The best order of 7 unequal ions in a linear harmonic trap

7 classical particles move on the x axis: 2 of kind A (charge q = 1, trap energy 0.5x² + 0.1x), 2 of kind B (charge q = 1, trap energy 0.5x² − 0.1x), 2 of kind C (charge q = 1, trap energy 0.5x² − 0.2x) and 1 of kind D (charge q = 3, trap energy 1.5x² − 0.6x). A pair at distance r adds qq′/r. Find the order in the ground state, and enclose its energy E₀.

Bounds, including the cost of other orders, are rounded outwards (lower ones down, upper ones up), and the closest rival's energy down and its slack up. Percentages come from the printed bounds.

In a fixed order each pair energy is convex in x′ − x, so it lies above its tangent at trial positions, a constant force qq′/r². The particles then decouple. With G the net force on one from the others and the linear term, minimizing kx²/2 − Gx, where k = q, gives E ≥ E_trial − Σ (kx − G)²/(2k) for that whole order. Take AABBDCC at −2.54, −1.71, −0.99, −0.31, 0.7, 1.8, 2.65. For each later particle, a row gives the distance, the pair energy and the force on that particle.
A₁ | 0.83, 1.20482, 1.4516 | 1.55, 0.64516, 0.4162 | 2.23, 0.44843, 0.2011 | 3.24, 0.92593, 0.2858 | 4.34, 0.23041, 0.0531 | 5.19, 0.19268, 0.0371
A₂ | 0.72, 1.38889, 1.929 | 1.4, 0.71429, 0.5102 | 2.41, 1.24481, 0.5165 | 3.51, 0.2849, 0.0812 | 4.36, 0.22936, 0.0526
B₃ | 0.68, 1.47059, 2.1626 | 1.69, 1.77515, 1.0504 | 2.79, 0.35842, 0.1285 | 3.64, 0.27473, 0.0755
B₄ | 1.01, 2.9703, 2.9409 | 2.11, 0.47393, 0.2246 | 2.96, 0.33784, 0.1141
D₅ | 1.1, 2.72727, 2.4793 | 1.95, 1.53846, 0.789
C₆ | 0.85, 1.17647, 1.3841
particle | G | kx | slack
A₁ | −2.5449 | −2.54 | 1.2×10⁻⁵
A₂ | −1.7379 | −1.71 | 0.00039
B₃ | −0.9718 | −0.99 | 0.00017
B₄ | −0.3057 | −0.31 | 9.2×10⁻⁶
D₅ | 2.1253 | 2.1 | 0.00011
C₆ | 1.7826 | 1.8 | 0.00015
C₇ | 2.6524 | 2.65 | 2.9×10⁻⁶
The rows' pair energies sum to 3.64743 + 3.86225 + 3.87889 + 3.78207 + 4.26573 + 1.17647, and the trap adds 9.48720. The minimum for AABBDCC is therefore in [30.09919, 30.10004].

trial for AABBDCC | lower | upper | gap/E₀
equal spacing 0.9 from −2.8, matched to the equilibrium | 25.9 | 30.7 | 16%
equilibrium rounded to 0.1 | 29.98 | 30.12 | 0.47%
equilibrium rounded to 0.01 | 30.09919 | 30.10004 | 0.0028%
equilibrium rounded to 0.001 | 30.099915 | 30.099951 | 0.00012%

The closest rival, AABDBCC, taken at −2.51, −1.67, −0.92, 0.13, 1.14, 1.87, 2.7, has the unbalanced forces 0.003, 0.025, 0.032, −0.099, 0.051, 0.006, −0.018, so it can't go below its energy less its slack, 30.1761 − 0.0040 = 30.1721. Certifying all 630 orders at their equilibria, in interval arithmetic, took 1.3 s. The table has the lowest 14 and the highest two.
rank | order | spacings | E, at least
1 | AABBDCC | 0.83, 0.72, 0.68, 1.01, 1.10, 0.85 | 30.099948
2 | AABDBCC | 0.84, 0.75, 1.04, 1.02, 0.73, 0.83 | 30.1758
3 | ABABDCC | 0.84, 0.70, 0.69, 1.01, 1.10, 0.85 | 30.242
4 | AABDCBC | 0.84, 0.75, 1.04, 1.02, 0.72, 0.83 | 30.247
5 | AABCDBC | 0.83, 0.72, 0.68, 1.00, 1.08, 0.86 | 30.309
6 | ABADBCC | 0.85, 0.72, 1.05, 1.02, 0.73, 0.83 | 30.322
7 | AABDCCB | 0.84, 0.75, 1.04, 1.02, 0.72, 0.81 | 30.329
8 | ABBADCC | 0.84, 0.70, 0.66, 1.02, 1.10, 0.85 | 30.377
9 | AACBDBC | 0.83, 0.73, 0.67, 1.00, 1.08, 0.86 | 30.377
10 | AABBCDC | 0.82, 0.71, 0.66, 0.66, 1.00, 1.27 | 30.389
11 | AABCDCB | 0.83, 0.72, 0.68, 1.00, 1.09, 0.84 | 30.394
12 | ABADCBC | 0.85, 0.72, 1.05, 1.02, 0.72, 0.83 | 30.394
13 | BAABDCC | 0.80, 0.71, 0.69, 1.01, 1.10, 0.85 | 30.405
14 | ABACDBC | 0.84, 0.70, 0.69, 1.00, 1.08, 0.86 | 30.452
629 | DCBCBAA | 1.01, 0.62, 0.61, 0.61, 0.65, 0.78 | 33.92
630 | DCCBBAA | 1.01, 0.63, 0.60, 0.62, 0.65, 0.78 | 33.98
The first equilibrium's energy is at most 30.099949. So 30.099948 ≤ E₀ ≤ 30.099949, and the ground state is AABBDCC. Any other order costs at least 0.075 more, about 0.25% of E₀.